Which of P, Q, G, T1 and T2 are needed: 8 electrons in 8 orbitals of the singlet C[N]

The singlet CH₃N (SMILES C[N]). Its heavy atoms lie along y. Bond lengths in Å: C–H3, C–H5 1.10. We keep 8 electrons in 8 localized RHF/6-31G orbitals, and freeze the other 8. Filled in the mean field: 1 = σ(C–H3), 2 = σ(C–H5), 3 = sp(N), 4 = px(N). Empty: 5 = pz(N), 6 = σ*(C–H3), 7 = σ*(C–H5), 8 = outer px(N). Outer orbitals lie beyond the valence shells.

H = Σ h_pq E_pq + ½ Σ (pq|rs)(E_pq E_rs − δ_qr E_ps), where E_pq = a_p†a_q + b_p†b_q, and a and b annihilate up and down electrons. Our bounds are for this finite model, defined by these rounded integrals, with h_pq = h_qp, (pq|rs) = (qp|rs) = (rs|pq) and all others zero. Repulsion integrals under 15 were replaced by their mean field. All energies are in millihartree.
h11 = −3261, h22 = −3261, h33 = −3661, h44 = −3417, h55 = −3461, h66 = −2386, h77 = −2386, h88 = −2145, h12 = −79, h13 = 9, h14 = 41, h15 = −125, h16 = −324, h17 = −62, h23 = 9, h24 = 41, h25 = 125, h26 = −62, h27 = −324, h46 = −59, h47 = −59, h48 = 548, h56 = −96, h57 = 96, h67 = −1, h68 = 72, h78 = 72
(11|11) = 658, (11|22) = 407, (11|33) = 261, (11|44) = 294, (11|55) = 313, (11|66) = 620, (11|77) = 411, (11|88) = 273, (22|22) = 658, (22|33) = 261, (22|44) = 294, (22|55) = 313, (22|66) = 411, (22|77) = 620, (22|88) = 273, (33|33) = 757, (33|44) = 631, (33|55) = 654, (33|66) = 253, (33|77) = 253, (33|88) = 535, (44|44) = 666, (44|55) = 619, (44|66) = 285, (44|77) = 285, (44|88) = 558, (55|55) = 713, (55|66) = 302, (55|77) = 302, (55|88) = 527, (66|66) = 631, (66|77) = 416, (66|88) = 265, (77|77) = 631, (77|88) = 265, (88|88) = 505
(12|12) = 21, (15|15) = 22, (16|16) = 154, (17|17) = 20, (25|25) = 22, (26|26) = 20, (27|27) = 154, (34|34) = 103, (35|35) = 108, (38|38) = 29, (45|45) = 34, (48|48) = 125, (67|67) = 19
(11|12) = 25, (11|15) = −62, (11|17) = 17, (11|25) = 16, (11|26) = 22, (11|27) = 95, (11|46) = −19, (11|48) = −24, (22|12) = 25, (22|15) = −16, (22|16) = 95, (22|17) = 22, (22|25) = 62, (22|26) = 17, (22|47) = −19, (22|48) = −24, (33|12) = −16, (33|15) = 59, (33|16) = 34, (33|25) = −59, (33|27) = 34, (33|46) = 33, (33|47) = 33, (33|48) = −154, (33|68) = −19, (33|78) = −19, (44|12) = −15, (44|15) = 51, (44|16) = 42, (44|25) = −51, (44|27) = 42, (44|46) = 30, (44|47) = 30, (44|48) = −167, (44|68) = −20, (44|78) = −20, (55|12) = −19, (55|15) = 61, (55|16) = 45, (55|25) = −61, (55|27) = 45, (55|46) = 27, (55|47) = 27, (55|48) = −165, (55|68) = −17, (55|78) = −17, (66|12) = 20, (66|15) = −58, (66|16) = −18, (66|25) = 21, (66|26) = 17, (66|27) = 99, (66|46) = −21, (66|48) = −24, (66|57) = 16, (77|12) = 20, (77|15) = −21, (77|16) = 99, (77|17) = 17, (77|25) = 58, (77|27) = −18, (77|47) = −21, (77|48) = −24, (77|56) = −16, (88|15) = 40, (88|16) = 35, (88|25) = −40, (88|27) = 35, (88|46) = 24, (88|47) = 24, (88|48) = −121, (88|68) = −15, (88|78) = −15
(12|17) = 19, (12|26) = 19, (12|67) = 16, (15|48) = −20, (16|27) = 41, (16|56) = −27, (17|26) = 16, (17|67) = 17, (25|48) = 20, (26|67) = 17, (27|57) = 27, (34|38) = −24

We want the energy E of the lowest singlet to within 1. In which order should the standard conditions be added, and which make others redundant? The variational 2-RDM (two-electron reduced density matrix) lower bound, or bootstrap, is a semidefinite program. Its unknowns are the one- and two-body moments (expectation values), and it minimizes ⟨H⟩ under conditions that the true state meets. The moments that it finds, the minimizer, need not be those of any state. They can be taken real, and averaged over spin rotations. They obey the sum rules ⟨N⟩ = 8, ⟨E_pq N⟩ = 8⟨E_pq⟩ and ⟨S²⟩ = 0, with ⟨b_p†a_q S₊⟩ = 0 since S₊ = Σ a_p†b_p annihilates a singlet. The usual conditions are ⟨O†O⟩ ≥ 0 for every O that removes two electrons (the P condition), adds two (Q) or moves one (G), and each splits into a singlet and a triplet block by the spin of O. We start with P alone. We leave aside doublet T2, which is by far the largest block. At each step we try several further conditions, and keep the cheapest that meets the target, or else the cheapest that gains at least two thirds as much as the best.

For orbital 1, say, α1 = a1†a1, β1 = b1†b1, α1′ = 1 − α1, n1 = E11, m1 = 2 − n1, S1 is its spin, and z1, s1 and d1 project on zero, single and double occupation. A configuration lists the number of electrons in each orbital. The upper bound comes from a trial state, here the lowest singlet eigenvector, at −16180.192. Its main configurations, with their weights rounded down, are 22220000 86.7%, 22202000 9.2%, 22022000 0.80%, 02220200 0.72%, 20220020 0.72%, 22200002 0.32%. Numbers are computed in floating point unless they are called proved. Proved bounds are rounded outwards. Unproved energies and gains can be off by 1 in their last digit, as we round them so that they add up. Working uses the printed numbers, an expectation value given without working uses the unrounded moments, and a 0 may be a small number rounded.

Step 1. P alone gives −21243.234, which leaves a gap of 5063.042. We show a few of the moments, rounded, in units of 10⁻³. We mostly pick ones that differ a lot from the trial state's, or that a test below depends on.
moment | meaning | trial state | minimizer
m3 | holes in sp(N) | 17 | −2000
z3 | sp(N) empty | 9 | −3000
m1m3 | holes in σ(C–H3) times holes in sp(N) | 0 | 5759
S1·S3 | spin correlation of σ(C–H3) and sp(N) | 0 | −1464
S2·S3 | spin correlation of σ(C–H5) and sp(N) | 0 | −1464
E21 | an electron from σ(C–H3) to σ(C–H5) | 2 | 1952
E61 | an electron from σ(C–H3) to σ*(C–H3) | −2 | 297
Against the trial state, the minimizer changes the terms of H that move no electrons by −4238.97. Among the others, it saves most on moving an electron from σ(C–H3) to σ(C–H5) (−745.26).

To find the numbered tests, we scan thousands of simple inequalities at the minimizer, and pick a few that it breaks, favouring short ones with a large estimated gain.

(1) This tests a diagonal element of Q on sp(N), with u = a3†b3†.
⟨u†u⟩ = ⟨α3′β3′⟩ = −3000, which is impossible. The trial state gives 8.5.

(2) This tests a diagonal element of G on sp(N), with u = α3′.
⟨u†u⟩ = ⟨α3′⟩ = −1000, which is impossible. The trial state gives 8.5.

Erdahl's T1 condition is ⟨O†O + OO†⟩ ≥ 0 for any sum O of products of three annihilators. The three-body terms cancel. T2 is like T1, but for products of a creator followed by two annihilators. Doublet or quartet limits O to that spin.
A condition's cost is its number of Lagrange multipliers: one for an equation or inequality, and r(r + 1)/2 for each spin block with r rows, which makes 6304 for P, Q and G. Its least eigenvalue is that of its matrix at the current minimizer, in the moments' units, with a row for each distinct product of operators. Its gain is the rise in the bound when we add it and solve again.
condition | cost | least eigenvalue | gain
singlet Q | 666 | −3000 | 3423.668
triplet Q | 406 | −1000 | 2662.491
singlet G | 2080 | −12000 | 4991.877
triplet G | 2080 | −6000 | 3723.650
doublet T1 | 14196 | −3000 | 5020.156
quartet T1 | 1596 | −1000 | 2663.725
quartet T2 | 25200 | −6000 | 4990.602
We keep singlet Q, and the gap falls to 1639.374.

Step 2.
moment | meaning | trial state | minimizer
m4 | holes in px(N) | 212 | 1084
m1m2 | holes in σ(C–H3) times holes in σ(C–H5) | 2 | −1606
m3m4 | holes in sp(N) times holes in px(N) | 1 | −1309
S1·S2 | spin correlation of σ(C–H3) and σ(C–H5) | −1 | −412
E51 | an electron from σ(C–H3) to pz(N) | 8 | 1
With K = n5 + n6 + n7 + n8 electrons excited, ⟨K(K − 1)⟩/⟨K⟩ would be 1 for double excitations alone. It is 1.07 in the trial state and 1.77 in the minimizer, whose excitations come in larger bunches.

(3) This tests the spins and occupations of σ(C–H3) and σ(C–H5) with the Q operators u = a1†b2† and v = b1†a2†.
⟨u†u⟩ = ⟨α1′β2′⟩ = −264, which is already impossible
⟨v†v⟩ = ⟨β1′α2′⟩ = −264, which is already impossible
⟨u†v⟩ = ⟨−a1†b2†b1a2⟩ = −275
For O = u + v, ⟨O†O⟩ = −264 + (−264) + 2(−275) = −1078, which is impossible. The trial state gives 0.3.

(4) An odd number of electrons in px(N) and pz(N) leaves a net spin. With Y = 2 m3 + m4 − n5 − 1 and T = S4 + S5, Y + 2Tz is odd, so its square is at least 1, and averaging over rotations gives 3Y² + 4T² ≥ 3.
⟨Y²⟩ = ⟨1 − m4 + 3 n5 + 8 z3 + 2 z4 + 2 d5 + 4 m3m4 − 4 m3n5 − 2 m4n5⟩ = 1000 − 1084 + 3(960) + 8(10) + 2(94) + 2(47) + 4(−1309) − 4(1333) − 2(1680) = −10770
⟨T²⟩ = ⟨¾ s4 + ¾ s5 + 2 S4·S5⟩ = ¾(897) + ¾(866) + 2(20) ≈ 1362
⟨3Y² + 4T² − 3⟩ = 3(−10770) + 4(1362) − 3000 = −29862, which is impossible. The trial state gives 46.

condition | cost | least eigenvalue | gain
triplet Q | 406 | −647 | 1076.458
singlet G | 2080 | −2512 | 1616.391
triplet G | 2080 | −639 | 671.165
doublet T1 | 14196 | −815 | 1619.650
quartet T1 | 1596 | −987 | 1416.056
quartet T2 | 25200 | −1231 | 1611.499
We keep quartet T1, and the gap falls to 223.318.

Step 3.
moment | meaning | trial state | minimizer
d5 | pz(N) doubly occupied | 105 | 70
m4 | holes in px(N) | 212 | 952
n5 | electrons in pz(N) | 218 | 935
m4n5 | holes in px(N) times electrons in pz(N) | 395 | 1771
E51 | an electron from σ(C–H3) to pz(N) | 8 | 19
⟨K(K − 1)⟩/⟨K⟩ is 2.08, against 1.07 in the trial state.

(5) This tests a diagonal element of T1 on px(N) and pz(N), with u = a4a5b5, writing (u,v) for ⟨u†v + vu†⟩.
(u,u) = ⟨α4α5β5 + α4′α5′β5′⟩ = ⟨α4′ − α4′α5 − α4′β5 + α5β5⟩ = 476 − 443 − 442 + 70 = −339, which is impossible. The trial state gives 12.9.

(6) This tests the amplitude for moving an electron from px(N) to outer px(N) with the G operators u = a4†a8, v = β4′ and w = β5.
⟨u†u⟩ = ⟨α4′α8⟩ = 16
⟨v†v⟩ = ⟨β4′⟩ = 476
⟨w†w⟩ = ⟨β5⟩ = 467
⟨u†v⟩ = ⟨a8†a4β4′⟩ = −80
⟨u†w⟩ = ⟨a8†a4β5⟩ = 3
⟨v†w⟩ = ⟨β4′β5⟩ = 443
For O = 2u + v − w, ⟨O†O⟩ = 4(16) + 476 + 467 + 4(−80) − 4(3) − 2(443) = −211, which is impossible. The trial state gives 29.5.

condition | cost | least eigenvalue | gain
triplet Q | 406 | −12 | 3.195
singlet G | 2080 | −659 | 208.523
triplet G | 2080 | −152 | 110.558
doublet T1 | 14196 | −442 | 207.564
quartet T2 | 25200 | −349 | 207.929
The last addition has cut the gain of triplet Q from 1076.458 to 3.195. We keep singlet G, and the gap falls to 14.795.

Step 4. The unit is now 10⁻⁴.
moment | meaning | trial state | minimizer
d8 | outer px(N) doubly occupied | 35 | 84
m4 | holes in px(N) | 2116 | 2854
m3n8 | holes in sp(N) times electrons in outer px(N) | 9 | 137
S4·S5 | spin correlation of px(N) and pz(N) | 0 | −689
E84² | a pair from px(N) to outer px(N) | −1107 | −1590
Against the trial state, the minimizer changes the terms of H that move no electrons by +26.04. Among the others, it saves most on moving a pair from px(N) to outer px(N) (−6.04), then a pair from σ(C–H3) to σ*(C–H3) (−5.08), then a pair from σ(C–H5) to σ*(C–H5) (−5.08).
⟨K(K − 1)⟩/⟨K⟩ is 1.41, against 1.07 in the trial state.

(7) X = α3′ + β4′ − β8 takes integer values, so X(X − 1) ≥ 0.
⟨½X(X − 1)⟩ = ⟨β8 + α3′β4′ − α3′β8 − β4′β8⟩ = 60 + 14 − 43 − 60 = −29, which is impossible. The trial state gives 0.

(8) This tests a diagonal element of T2 on px(N) and outer px(N), with u = b8†a4a8.
(u,u) = ⟨α4α8β8′ + α4′α8′β8⟩ = ⟨α8 − α4′α8 + α4′β8 − α8β8⟩ = 60 − 60 + 27 − 84 = −57, which is impossible. The trial state gives 0.1.

condition | cost | least eigenvalue | gain
triplet Q | 406 | −0.96 | 0.005
triplet G | 2080 | −186 | 8.232
doublet T1 | 14196 | −169 | 9.856
quartet T2 | 25200 | −195 | 11.560
We keep triplet G, and the gap falls to 6.563.

Step 5. The unit is now 10⁻⁵.
moment | meaning | trial state | minimizer
m4 | holes in px(N) | 21163 | 30486
z3 | sp(N) empty | 854 | 902
m3n8 | holes in sp(N) times electrons in outer px(N) | 88 | 247
S4·S5 | spin correlation of px(N) and pz(N) | 4 | −6347
E65 | an electron from pz(N) to σ*(C–H3) | 2777 | 4678

(9) This tests a diagonal element of T2 on sp(N) and px(N), with u = b3†a3b4.
(u,u) = ⟨α3β3′β4 + α3′β3β4′⟩ = ⟨β3′ − α3′β3′ + α3′β4′ − β3′β4′⟩ = 906 − 902 + 40 − 71 = −27, which is impossible. The trial state gives 0.5.

(10) This tests the spins and occupations of sp(N), px(N) and outer px(N) with the T1 operators u = b3a4a8, v = a3b4a8 and w = b3a6a8.
(u,u) = ⟨β3α4α8 + β3′α4′α8′⟩ = ⟨α8 + β3′α4′ − β3′α8 − α4′α8⟩ = 454 + 40 − 59 − 454 = −19, which is already impossible
(v,v) = ⟨α3β4α8 + α3′β4′α8′⟩ = ⟨α8 + α3′β4′ − α3′α8 − β4′α8⟩ = 454 + 40 − 64 − 361 = 69
(w,w) = ⟨β3α6α8 + β3′α6′α8′⟩ = ⟨β3′ − β3′α6 − β3′α8 + α6α8⟩ = 906 − 355 − 59 + 120 = 612
(u,v) = ⟨−a3†b4†b3a4⟩ = 30
(u,w) = ⟨−a6†a4β3′ + a6†a4α8⟩ = −41 + (−1) = −42
(v,w) = ⟨−a6†b3†b4a3⟩ = 2
For O = 13u − 3v + w, (O,O) = 169(−19) + 9(69) + 612 − 78(30) + 26(−42) − 6(2) = −5422, which is impossible. The trial state gives 1318.

condition | cost | least eigenvalue | gain
triplet Q | 406 | −12 | 0.005
doublet T1 | 14196 | −681 | 3.301
quartet T2 | 25200 | −621 | 3.750
We keep doublet T1, and the gap falls to 3.262.

We stop here, at our limit of five steps.

The bound falls short of the target.

T2′ extends T2 by letting each of its two squares add its own single annihilators, on any of the same orbitals, to O.
We are left with singlet P, triplet P, singlet Q, quartet T1, singlet G, triplet G and doublet T1, which cost 21690 and leave 3.262. For comparison, P, Q and G leave 8.092, and all nine blocks leave 2.164. Adding all of T2′ to those, at a cost of 164856, would leave 0.189.

For the conditions that we kept, the Lagrange multipliers write H as a constant plus terms with nonnegative expectation values (a sum-of-squares certificate, too long to print). Rounding them and the trial state, checking in exact arithmetic and rounding the result outwards proves −16183.454 ≤ E ≤ −16180.191.
Evaluating the certificate in the trial state shows where the remaining gap is, rounded so as to add up: 0.139 in singlet P, 0.097 in triplet P, 0.251 in singlet Q, 0.351 in quartet T1, 0.710 in singlet G, 0.315 in triplet G and 1.399 in doublet T1.